The spin of three strongly repelling electrons on a heptagonal bipyramid

The nine sites have one orbital each, and the 21 bonds are 1–2–…–8, 1–7, 1–8, 1–9, 2–8, 2–9, 3–8, 3–9, 4–8, 4–9, 5–8, 5–9, 6–8, 6–9 and 7–9. The Hamiltonian is H = −t Σ hᵢⱼ + U Σ nᵢ↑nᵢ↓, where hᵢⱼ = Σσ (c†ᵢσ cⱼσ + h.c.) hops along a bond. Here t = −1, so energies are in units of |t|.

This finite Hubbard model holds three electrons, and E(S) is its lowest energy with total spin S. Which spin does the ground state have at large U, and from which U on can that be proved?

Each U that suffices for the proof is rounded up, and any U up to which a trial state wins is rounded down. Ratios come from the printed numbers.

The one-electron levels are −2.87298, −1.80194 (twice), −0.44504 (twice), 0, 1.24698 (twice) and 4.87298. The fully polarized state fills the lowest three, for an energy of −6.4769 at any U. Let T be the hopping, P project on states with no doubly occupied site, and Q = 1 − P. At U = ∞ only PTP is left.

S | multiplets in P | in Q | lowest of T | lowest of PTP
1/2 | 168 | 72 | −7.5479 | −5.9559
3/2 | 84 | 0 | −6.4769 | −6.4769

The quartet wins at U = ∞, and since that state feels no repulsion, its energy E* ≈ −6.4769 is an upper bound at every U. For another spin, let γ be the height of PTP above E*, and κ the depth of T below E*, so that Q(H − E*)Q ≥ U − κ. With B = QTP, the Schur complement shows that this spin lies above E* once U > κ + ‖B(PTP − E*)⁻¹B†‖, and more crudely once U > κ + ‖B‖²/γ. For S = 1/2 the crude value is about 1.0710 + 25.58/0.5210. Keeping all of QHQ gives the exact U at which the spin passes E*. Each value is rounded up and verified (0.09 s in all), and covers every larger U.

S | κ | γ | ‖B‖² | U that suffices: crude | with the resolvent | with all of QHQ
1/2 | 1.0710 | 0.5210 | 25.58 | 50.2 | 15.3 | 9.88

So the ground state is a quartet for every U ≥ 9.88. The crude test asks for 5.1 times that, and the resolvent for 1.55 times. A trial state with S = 1/2 beats E* at U = 9.87 and below. Uncertified values of E(S) − E*, for the spins that depend on U, are:

U | S = 1/2
0.5 | −0.944
1 | −0.831
2 | −0.644
5 | −0.282
10 | 0.005
20 | 0.224

Other electron numbers N < 9 go the same way, where no spin has over 2600 multiplets.

N | E* | other S | κ | γ | ‖B‖² | U with the resolvent | with all of QHQ
2 | −4.6749 (S = 1) | 0 | 1.0711 | 0.2742 | 20.55 | 25.6 | 19.9
4 | −7.4371 (S = 1) | 0 | 1.9127 | 0.2751 | 30.10 | 32.1 | 26.6
4 | the same | 2 | −0.5152 | 0.5152 | 0.00 | 0 | 0
5 | −8.0760 (S = 1/2) | 3/2 | 1.7189 | 0.3334 | 25.70 | 25.4 | 20.3
5 | the same | 5/2 | −0.7091 | 0.7091 | 0.00 | 0 | 0